Ising model on the fcc lattice, with J₁, J₂, J₃, J₄ and h

The infinite fcc lattice consists of the integer points (x, y, z) with x + y + z even, with metric R² = x² + y² + z². Each site has a spin σ = ±1, and H = Σ J σᵢσⱼ − Σ h σᵢ, counting each pair once, with couplings labelled by symmetry class.

class | R² | example | pairs per site
1 | 2 | (0,0,0) to (1,1,0) | 6
2 | 4 | (0,0,0) to (2,0,0) | 3
3 | 6 | (0,0,0) to (2,1,1) | 12
4 | 8 | (0,0,0) to (2,2,0) | 6

Bound the ground-state energy per site, E₀, for (J₁, J₂, J₃, J₄, h) = (−8, −4, 5, 5, 71), (6, 3, 2, −1, 25), (10, 4, −1, −6, 47), (6, 3, 3, −2, 129) and (3, −1, 2, 2, 98).

With spatial averages M = ⟨σ⟩ and C = ⟨σᵢσⱼ⟩, the energy per site is E = 6J₁C₁ + 3J₂C₂ + 12J₃C₃ + 6J₄C₄ − hM. An inequality that holds in every state of a small cluster can be averaged over all the cluster's symmetry images. That makes it a linear constraint on these moments in any configuration, periodic or not. Below, a, b, c, … are the values on a cluster's sites, in order, and brackets give the classes of their pairs. Each step adds a constraint that the last optimum violates, and minimizes E again. The steps were picked from a wider search, with the final certificate known.

For (−8, −4, 5, 5, 71), E = −71M − 48C₁ − 12C₂ + 60C₃ + 30C₄. Term by term, E ≥ −221 at the moments (M, C₁, C₂, C₃, C₄) = (1, 1, 1, −1, −1).
On the pair a (0,0,0), b (2,1,1) [in class 3], L₁ = ⟨(1−a)(1−b)⟩ = 1 − 2M + C₃ ≥ 0. It was −2 at the last optimum; now linear programming gives E ≥ −150 at (0, 1, 1, −1, −1).
On the centred triangle a (0,1,−1), b (−1,−1,0), c (0,0,0), d (1,0,1) [ac, bc, cd in class 1; ab, ad, bd in 3], ⟨(a+b−c+d−1)²⟩ = 5 − 4M − 6C₁ + 6C₃ ≥ 1, as the sum is odd, so L₂ = 2 − 2M − 3C₁ + 3C₃ ≥ 0. It was −4; now E ≥ −101 at (1, 1, 1, 1, −1).
On (0,0,0), (2,2,0) [in class 4], L₃ = ⟨(1−a)(1−b)⟩ = 1 − 2M + C₄ ≥ 0. It was −2; now E ≥ −86 at (0, −1/3, 1, −1, −1).
On the regular tetrahedron a (0,0,0), b (2,2,0), c (2,0,2), d (0,2,2) [all pairs in class 4], ⟨(a+b+c+d−1)²⟩ = 5 − 8M + 12C₄ ≥ 1, so L₄ = 1 − 2M + 3C₄ ≥ 0. It was −2; now E ≥ −66 at (0, −1/3, 1, −1, −1/3).
On the tetrahedron a (0,0,0), b (2,0,0), c (0,2,0), d (0,0,2) [ab, ac, ad in 2; bc, bd, cd in 4], ⟨(b+c+d−a−1)²⟩ = 5 − 4M − 6C₂ + 6C₄ ≥ 1, so L₅ = 2 − 2M − 3C₂ + 3C₄ ≥ 0. It was −2; now E ≥ −58 at (0, −1/3, 1/3, −1, −1/3).
On a (0,0,0), b (2,2,0), c (0,1,1), d (2,1,1), e (2,0,2), f (0,2,2), add these lines, whose means follow the arrows:
  −(c + d) − 2(a + b + e + f) → −10M
  −cd → −C₂
  ad + bc + ce + df → 4C₃
  ab + ae + af + be + bf + ef → 6C₄
Over 2⁶ states the least sum is −5, so L₆ = 5 − 10M − C₂ + 4C₃ + 6C₄ ≥ 0. It was −4/3; now E ≥ −109/2 at (1/2, 5/12, 1/3, 1/12, 0).
The certificate is E + 109/2 = 16L₂ + (3/4)L₃ + (3/4)L₄ + 3L₅ + 3L₆, in which no term is negative. From above, a search of periodic cells suggests σ = −1 only at (0,0,0), (1,3,0), (1,0,1), (0,3,1), with periods (2,0,0), (0,4,0), (0,0,4) (16-site cell). Per cell 28 of 96, 16 of 48, 88 of 192 and 48 of 96 pairs are antiparallel, which matches the optimum, so E₀ = −109/2.
Relative to the ordering energy (a uniformly random configuration’s energy minus this one’s), 109/2, the gap went 306%, 175%, 85%, 58%, 21%, 6.4%, 0, and dropping one constraint reopens it to 115% (L₂), 0.31% (L₃), 2.8% (L₄), 11% (L₅) or 6.4% (L₆). As C₁ = 5/12 − (1/3)L₂ − (5/8)L₃ − (5/24)L₄ − (1/12)L₅ + (1/4)L₆, any configuration within ε of E₀ has 5/12 − (5/6)ε ≤ C₁ ≤ 5/12 + (1/12)ε.

For (6, 3, 2, −1, 25), E = −25M + 36C₁ + 9C₂ + 24C₃ − 6C₄. With L₁ to L₆, E ≥ −75 at (0, −1, −1, −1, 1).
On (0,0,0), (1,1,0), (1,0,1) [all pairs in class 1], (a+b+c)² ≥ 1 gives L₇ = 1 + 3C₁ ≥ 0. It was −2; now E ≥ −51 at (0, −1/3, −1, −1, 1).
On (1,2,−1), (0,0,0), (2,1,1) [all pairs in class 3], (a+b+c)² ≥ 1 gives L₈ = 1 + 3C₃ ≥ 0. It was −2; now E ≥ −130/3 at (1/3, −1/3, −1, −1/3, 1).
On (0,0,0), (2,0,0) [in class 2], L₉ = ⟨(1−a)(1−b)⟩ = 1 − 2M + C₂ ≥ 0. It was −2/3; now E ≥ −112/3 at (1/3, −1/3, −1/3, −1/3, 1).
On the tetrahedron a (0,−1,−1), b (2,0,0), c (1,1,0), d (1,0,1) [bc, bd, cd in 1; ab, ac, ad in 3], ⟨(a+b+c+d−1)²⟩ = 5 − 8M + 6C₁ + 6C₃ ≥ 1, so L₁₀ = 2 − 4M + 3C₁ + 3C₃ ≥ 0. It was −4/3; now E ≥ −35 at (0, −1/3, −1, −1/3, 1).
On a (0,1,−1), b (2,1,−1), c (0,0,0), d (2,0,0), e (1,1,0), f (1,0,1), g (1,2,1) [ac, ae, bd, be, ce, cf, de, df, ef, eg in 1; ab, cd, fg in 2; ad, af, ag, bc, bf, bg, cg, dg in 3], ⟨(a+b+c+d+e+f+g−2)²⟩ = 11 − 28M + 20C₁ + 6C₂ + 16C₃ ≥ 1, so L₁₁ = 5 − 14M + 10C₁ + 3C₂ + 8C₃ ≥ 0. It was −4; now E ≥ −195/7 at (−2/7, −1/3, −1, −1/3, 1).
On a (1,0,−1), b (1,−1,0), c (0,0,0), d (2,0,0), e (1,1,0), f (0,−1,1), g (1,0,1), k (0,1,1), add:
  −(a + b + c + d + e + f + g + k) → −8M
  ab + ac + ad + ae + bc + bd + bf + bg + ce + cf + cg + ck + de + dg + eg + ek + fg + gk → 18C₁
  ag + be + cd + fk → 4C₂
  af + ak + bk + df + dk + ef → 6C₃
Over 2⁸ states the least sum is −4, so L₁₂ = 2 − 4M + 9C₁ + 2C₂ + 3C₃ ≥ 0. It was −20/7; now E ≥ −349/18 at (1/18, 1/9, −8/9, −1/3, 1).
On a (0,1,−1), b (0,0,0), c (2,0,0), d (0,2,0), e (2,1,1) [ab, ad, ce in 1; bc, bd in 2; ac, be, de in 3; ae, cd in 4], ⟨(b+d+e−a−c)²⟩ = 5 − 6C₁ + 6C₃ − 4C₄ ≥ 1, so L₁₃ = 2 − 3C₁ + 3C₃ − 2C₄ ≥ 0. It was −4/3; now E ≥ −71/4 at (1/4, −1/6, 1/2, −1/6, 1).
The certificate is E + 71/4 = L₁₀ + (3/8)L₁₁ + (63/16)L₁₂ + (33/16)L₁₃ + (15/8)(1 − C₄). Take σ = −1 only at (0,0,0), (1,0,1), (1,0,3), with periods (2,2,0), (2,0,2), (0,2,2) (8-site cell). Per cell 28 of 48, 6 of 24, 56 of 96 and 0 of 48 pairs are antiparallel, which matches the optimum, so E₀ = −71/4.
Relative to the ordering energy, 71/4, the gap went 323%, 187%, 144%, 110%, 97%, 57%, 9.2%, 0, and dropping one constraint reopens it to 2.8% (L₁₀), 4.2% (L₁₁), 57% (L₁₂) or 9.2% (L₁₃). The simpler choice of σ = −1 only where y ≡ 0 mod 2 (2-site cell, L1₀ order) has moments (0, −1/3, 1, −1/3, 1), so the certificate's nonzero term is L₁₁ = 2, and it lies (3/8)·2 = 3/4 above the lower bound.

For (10, 4, −1, −6, 47), E = −47M + 60C₁ + 12C₂ − 12C₃ − 36C₄. With L₁ to L₁₃, E ≥ −595/6 at (5/6, −1/3, 2/3, 1, 1).
On (0,0,0), (1,1,0) [in class 1], L₁₄ = ⟨(1−a)(1−b)⟩ = 1 − 2M + C₁ ≥ 0. It was −1; now E ≥ −263/3 at (1/3, −1/3, −1/3, 1, 1).
On (0,0,0), (2,2,0), (1,0,1) [ac in 1; bc in 3; ab in 4], (a−b+c)² ≥ 1 gives L₁₅ = 1 + C₁ − C₃ − C₄ ≥ 0. It was −4/3; now E ≥ −380/7 at (4/7, 1/7, 1/7, 1/7, 1).
On the sites of L₁₂, add:
  −3(a + b + c + d + e + f + g + k) → −24M
  ab + ac + ad + ae + bc + bd + bf + bg + ce + cf + cg + ck + de + dg + eg + ek + fg + gk → 18C₁
  ag + be + cd + fk → 4C₂
  af + ak + bk + df + dk + ef → 6C₃
Over 2⁸ states the least sum is −8, so L₁₆ = 4 − 12M + 9C₁ + 2C₂ + 3C₃ ≥ 0. It was −6/7; now E ≥ −215/4 at (1/4, 0, −1/2, 0, 1).
The certificate is E + 215/4 = 4L₉ + (9/8)L₁₂ + 24L₁₅ + (23/8)L₁₆ + 12(1 − C₄). Take σ = −1 only at (0,0,0), (1,0,1), (1,1,2), with periods (2,2,0), (2,0,2), (0,2,2) (8-site cell). Per cell 24 of 48, 18 of 24, 48 of 96 and 0 of 48 pairs are antiparallel, which matches the optimum, so E₀ = −215/4.
Relative to the ordering energy, 215/4, the gap went 84%, 63%, 1.0%, 0, and dropping one constraint reopens it to 3.7% (L₉), 60% (L₁₅) or 1.0% (L₁₆). Dropping just L₁₂ costs nothing. For general couplings the multipliers are 3J₂ − J₁ − 2J₃ on L₉, (4J₁ + 6J₂ + 8J₃ − h)/8 on L₁₂, (3J₁ − 18J₃)/2 on L₁₅, (h − 6J₂)/8 on L₁₆ and (18J₃ − 3J₁ − 12J₄)/2 on (1 − C₄). Varying h alone, the proof holds for 24 ≤ h ≤ 56. Below 24 the structure is beaten by σ = −1 only where x + y − z ≡ 0 mod 4 (2-site cell, L1₁ order), with moments (0, 0, −1, 0, 1). Above 56 it is beaten by σ = −1 only at (0,0,0), with periods (1,0,1), (1,2,−1), (−1,2,1) (4-site cell), with moments (1/2, 1/6, 0, 1/6, 1).

For (6, 3, 3, −2, 129), E = −129M + 36C₁ + 9C₂ + 36C₃ − 12C₄. With L₁ to L₁₆, E ≥ −579/8 at (5/8, 1/4, 1/4, 1/4, 1).
On the sites of L₁₂, add:
  −5(a + b + c + d + e + f + g + k) → −40M
  ab + ac + ad + ae + bc + bd + bf + bg + ce + cf + cg + ck + de + dg + eg + ek + fg + gk → 18C₁
  ag + be + cd + fk → 4C₂
  af + ak + bk + df + dk + ef → 6C₃
Over 2⁸ states the least sum is −16, so L₁₇ = 8 − 20M + 9C₁ + 2C₂ + 3C₃ ≥ 0. It was −1; now E ≥ −273/4 at (3/4, 1/2, 1/2, 1/2, 1).
The certificate is E + 273/4 = (45/2)L₁ + (3/4)L₉ + (3/8)L₁₃ + (33/8)L₁₇ + (45/4)(1 − C₄). Take σ = −1 only at (0,0,0), with periods (2,2,0), (2,0,2), (0,2,2) (8-site cell). Per cell 12 of 48, 6 of 24, 24 of 96 and 0 of 48 pairs are antiparallel, which matches the optimum, so E₀ = −273/4.
Relative to the ordering energy, 273/4, the gap went 6.0%, 0, and dropping one constraint reopens it to 1.1% (L₁), 1.1% (L₉), 0.37% (L₁₃) or 6.0% (L₁₇). As C₁ = 1/2 − 2L₁ − (1/2)L₉ + (5/12)L₁₃ + (1/4)L₁₇ − (5/6)(1 − C₄), any configuration within ε of E₀ has 1/2 − (2/3)ε ≤ C₁ ≤ 1/2 + (10/9)ε.

For (3, −1, 2, 2, 98), E = −98M + 18C₁ − 3C₂ + 24C₃ + 12C₄. With L₁ to L₁₇, E ≥ −244/5 at (7/10, 2/5, 3/5, 2/5, 2/5).
On a (0,0,0), b (1,1,0), c (2,2,0), d (1,0,1), e (0,1,1), f (2,1,1), g (1,2,1), k (2,0,2), l (1,1,2), m (0,2,2), add:
  −7(a + b + c + d + e + f + g + k + l + m) → −70M
  ab + ad + ae + bc + bd + be + bf + bg + cf + cg + de + df + dk + dl + eg + el + em + fg + fk + fl + gl + gm + kl + lm → 24C₁
  bl + dg + ef → 3C₂
  af + ag + al + bk + bm + cd + ce + cl + dm + ek + fm + gk → 12C₃
  ac + ak + am + ck + cm + km → 6C₄
Over 2¹⁰ states the least sum is −29, so L₁₈ = 29 − 70M + 24C₁ + 3C₂ + 12C₃ + 6C₄ ≥ 0. It was −7/5; now E ≥ −145/3 at (7/9, 5/9, 19/27, 5/9, 5/9).
The certificate is E + 145/3 = 20L₁ + 6L₃ + (4/3)L₅ + 10L₁₄ + (1/3)L₁₈. Take σ = −1 only at (0,0,0), with periods (2,0,0), (1,3,0), (1,0,3) (9-site cell). Per cell 12 of 54, 4 of 27, 24 of 108 and 12 of 54 pairs are antiparallel, which matches the optimum, so E₀ = −145/3.
Relative to the ordering energy, 145/3, the gap went 0.97%, 0, and dropping one constraint reopens it to 4.2% (L₁), 1.4% (L₃), 3.2% (L₅), 2.5% (L₁₄) or 0.97% (L₁₈). The simpler choice of σ = −1 only where 3x − z ≡ 0 mod 8 (8-site cell) has moments (3/4, 1/2, 2/3, 1/2, 7/12), so the certificate's nonzero terms are L₃ = 1/12 and L₅ = 1/4, and it lies 6·(1/12) + (4/3)·(1/4) = 5/6 above the lower bound.

The searches whose results were kept took 2 s.